First stop band for sound in a laminate of three layers

Longitudinal waves cross an infinite laminate of period 1, obeying −(p u′)′ = λ w u with λ = (2πν)². Its layers have thicknesses d = 0.3, 0.1 and 0.6, moduli p = 20, 20 and 1, and densities w = 3, 2 and 12. Bound the frequencies ν₁ and ν₂ at the edges of the first gap.

Bounds are rounded outwards (lower ones down, upper ones up). Percentages come from the printed numbers, and those after “at least” are rounded down.

The edges are the two lowest antiperiodic eigenvalues λⱼ = 1/xⱼ, and by Hadamard's theorem the period's transfer matrix has (2 + tr T)/4 = Π(1 − λxⱼ). A layer with r = d/p, m = wd and φ² = λrm multiplies (u, pu′) by [[cos φ, r sin φ/φ], [−λm sin φ/φ, cos φ]]. The running product T is a power series with exact rational coefficients, shown here cut short and rounded:

through layer | r | m | T₁₁ | T₁₂ | T₂₁ | T₂₂
1 | 0.015 | 0.9 | 1 − 0.00675λ + 7.5938×10⁻⁶λ² | 0.015 − 3.3750×10⁻⁵λ | −0.9λ + 0.002025λ² | 1 − 0.00675λ + 7.5938×10⁻⁶λ²
2 | 0.005 | 0.2 | 1 − 0.01175λ + 2.1885×10⁻⁵λ² | 0.02 − 7.5833×10⁻⁵λ | −1.1λ + 0.0038583λ² | 1 − 0.01025λ + 1.8260×10⁻⁵λ²
3 | 0.6 | 7.2 | 1 − 2.8318λ + 1.2805λ² | 0.62 − 0.48143λ | −8.3λ + 7.6485λ² | 1 − 2.3143λ + 0.90398λ²

The full, unrounded product has
(2 + tr T)/4 ≈ 1 − 1.2865 λ + 0.5461253 λ² − 0.09206096 λ³ + 0.008269751 λ⁴ − 0.0004604294 λ⁵ + …

The xⱼ are the Green's operator's eigenvalues, all positive, and Newton's identities give its traces sₙ = Σ xⱼⁿ:
s₁ = Σr Σm/4 = 0.62×8.3/4 = 1.2865
s₂ ≈ 1.2865 s₁ − 0.5461253 × 2 ≈ 0.5628317
s₃ ≈ 1.2865 s₂ − 0.5461253 s₁ + 0.09206096 × 3 ≈ 0.2976757
s₄ ≈ 1.2865 s₃ − 0.5461253 s₂ + 0.09206096 s₁ − 0.008269751 × 4 ≈ 0.1609406
s₅ ≈ 1.2865 s₄ − 0.5461253 s₃ + 0.09206096 s₂ − 0.008269751 s₁ + 0.0004604294 × 5 ≈ 0.08795979

Since x₁ ≤ s₁, ν₁ ≥ 0.140 (Lyapunov, Krein). The ratio sₙ/sₙ₋₁ bounds x₁ from below, being a weighted mean of the xⱼ. Likewise the roots of (s₃ − xs₂)(s₅ − xs₄) = (s₄ − xs₃)² are Ritz values, and bound x₁ and x₂ from below. From these s₂ to s₅, x² − 0.810718x + 0.142832 ≈ 0, so x₁ ≥ 0.55193 and x₂ ≥ 0.258. Each leaves less of s₅ for the other: x₁⁵ + x₂⁵ ≤ s₅, with x₂ ≤ x₁, gives x₁ ≤ 0.61337 and x₂ ≤ 0.517. The exact traces confirm all four. Without rounding, in terms of ν = 1/(2π√x), and ending at other traces, against a true gap of about 0.02380 (uncertified, from the roots of 2 + tr T):

last trace | ν₁ | ν₂ | share of the gap proved
1 | ≥ 0.140 | ≥ 0.198 | none
2 | [0.183, 0.241] | ≥ 0.218 | none
3 | [0.194, 0.219] | ≥ 0.218 | none
4 | [0.199, 0.217] | [0.220, 0.679] | 12.6%
5 | [0.203, 0.215] | [0.221, 0.313] | 25.2%
6 | [0.2072, 0.2109] | [0.226, 0.243] | 63.4%
7 | [0.20877, 0.20923] | [0.2315, 0.2339] | 93.6%
8 | [0.208958, 0.209007] | [0.23262, 0.23292] | 99.2%
9 | [0.2089778, 0.2089828] | [0.232761, 0.232800] | 99.9%

Nine traces take 15 ms and forbid 0.2089828 < ν < 0.232761, a band 11% as wide as its central frequency. By their upper bounds, the two edges supply at least 45% and 36% of s₁, and 65% and 34% of s₃. The travel time is Σ√(rm) ≈ 0.1162 + 0.03162 + 2.078, so Bragg's condition gives ν ≈ 0.225, inside the gap.